Pairing of 5 active electrons in levels of a periodic 4×6 tight-binding lattice: quasi-spin bounds

Above one frozen level, the model keeps four levels at ε = 0, 1, 2, 3 (in model units), with room for 2, 2, 6, 2 time-reversed pairs. Of the 5 electrons, one in level 4 stays unpaired (seniority 1), and its fixed energy 3 is left out. With p_j pairs in level j, and S₊ = Σ S_j₊ creating a pair in any state,
H = 2 p₂ + 4 p₃ + 6 p₄ − G S₊S₋, G = 0.4.
Bound the lowest energy E in this sector.

Bounds are rounded outwards (lower ones down, upper ones up), and the terms that go into them to the safe side. Gaps come from the printed numbers, unless stated otherwise.

Blocking leaves Ω = 2, 2, 6, 1 places for 2 pairs. The levels are quasi-spins 1, 1, 3, 1/2, with S_j₊S_j₋ = p_j(Ω_j − p_j + 1). The Fermi sea p = (2, 0, 0, 0) gives E ≤ 0 − 0.4·(2·1) = −0.8. The total quasi-spin is ≤ 11/2, so its Casimir gives S₊S₋ ≤ 2·10 = 20 and E ≥ 0 − 0.4·20 = −8. The state φ that attains 20 fills each level to 2/11, and has energy (2/11)·34 − 8 ≤ −1.818.

Schur complement. The state φ draws 2 of 11 places without replacement, so its energy variance is (2·9/10)·[140/11 − (34/11)²] ≤ 5.7124. Orthogonal to φ the quasi-spin is ≤ 9/2, so S₊S₋ ≤ 1·9 and H ≥ 0 − 0.4·9 = −3.6. With φ's energy rounded down, the lower root of (−1.8182 − E)(−3.6 − E) = 5.7124 gives E ≥ −5.260.

Cooper pairs as bosons. Since p_j ≥ S_j₊S_j₋/Ω_j, Cauchy–Schwarz shows that each pair has at least the energy z, for any z < 0 with G Σ Ω_j/(2ε_j − z) ≤ 1. At z = −2.1646 that sum is 0.4·(2/2.1646 + 2/4.1646 + 6/6.1646 + 1/8.1646) < 1, so E ≥ 2·(−2.1646) ≥ −4.330.

Two-level pieces. Write H as a sum of three pieces, each with one step of the spectrum and a share of G, so that E is at least the sum of their minima. With q pairs above level k, a piece is tridiagonal in q, for two quasi-spins that Perron–Frobenius makes maximal.
k | piece | quasi-spins | q | lowest ≥
1 | 2 q − 0.208 S₊S₋ | 1, 9/2 | 0 to 2 | −1.5756
2 | 2 q − 0.188 S₊S₋ | 2, 7/2 | 0 to 2 | −2.0768
3 | 2 q − 0.004 S₊S₋ | 5, 1/2 | 0 to 1 | −0.0722
Piece 1 has diagonal (−0.416, −0.288, 0.672) and off-diagonal −0.208·(√18, √32). Shifted by 1.5756, its pivots are 1.16, 0.616, 0.00023 > 0.
Piece 2 has diagonal (−1.128, −0.068, 1.744) and off-diagonal −0.188·(√42, √48). Shifted by 2.0768, its pivots are 0.949, 0.444, 0.0020 > 0.
Piece 3 has diagonal (−0.072, 1.956) and off-diagonal −0.004·(√18). Shifted by 0.0722, its pivots are 0.000200, 0.59 > 0.
Summing all three, E ≥ −3.725.

Barta. No off-diagonal element of H is positive, so E is at least the least local energy Hψ/ψ of any ψ > 0. With the amplitude Π x_j^p_j on each placement of the 2 pairs, Hψ/ψ = Σ 2ε_j p_j − G[2 + (Σ p_j/x_j)(Σ (Ω_j − p_j) x_j)]. For x = 1, 0.52, 0.351, 0.264, the five lowest of the 9 fillings p and the highest are
(0, 0, 2, 0): 8 − 0.4·(2 + 5.6981·4.708) ≥ −3.531
(0, 0, 1, 1): 10 − 0.4·(2 + 6.6369·4.795) ≥ −3.530
(2, 0, 0, 0): 0 − 0.4·(2 + 2·3.41) ≥ −3.528
(0, 2, 0, 0): 4 − 0.4·(2 + 3.8462·4.37) ≥ −3.524
(0, 1, 1, 0): 6 − 0.4·(2 + 4.7721·4.539) ≥ −3.465
(1, 0, 0, 1): 6 − 0.4·(2 + 4.7879·4.146) ≥ −2.741
So E ≥ −3.531.

The projected BCS state (S₁₊ + 0.53 S₂₊ + 0.34 S₃₊ + 0.25 S₄₊)²|blocked⟩/2! has a squared norm of about 4.38, the t² coefficient of (1 + t)² (1 + 0.2809 t)² (1 + 0.1156 t)⁶ (1 + 0.0625 t). It has ⟨p⟩ ≈ 1.06, 0.389, 0.507, 0.0464 and, from unrounded values, Σ 2ε_j⟨p_j⟩ ≤ 3.08391 and ⟨S₊S₋⟩ ≥ 15.95425, so E ≤ 3.08391 − 0.4·15.95425 ≤ −3.2977. Barta's least and greatest local energies Hψ/ψ for a converged ψ > 0 (9 components, 10 ms) give −3.3043 ≤ E ≤ −3.3042, with ⟨p⟩ ≈ 1.06, 0.382, 0.507, 0.0464. That upper bound is a gain of 2.5042 on the sea, of which this projected state misses 0.26%.

The column G = 0.4 gives the gap from each lower bound above to −3.3042, as a share of that gain. The other two use their own gains, and retuned, unrounded bounds.
method | G = 0.1 | G = 0.4 | G = 1.6 | time
Casimir | 2393% | 188% | 25% | <1 ms
Schur | 2182% | 78% | 0.62% | 1 ms
bosons | 16% | 41% | 14% | 80 ms
two-level pieces | 118% | 17% | 0.88% | 40 ms
Barta | 80% | 9.1% | 0.18% | 20 ms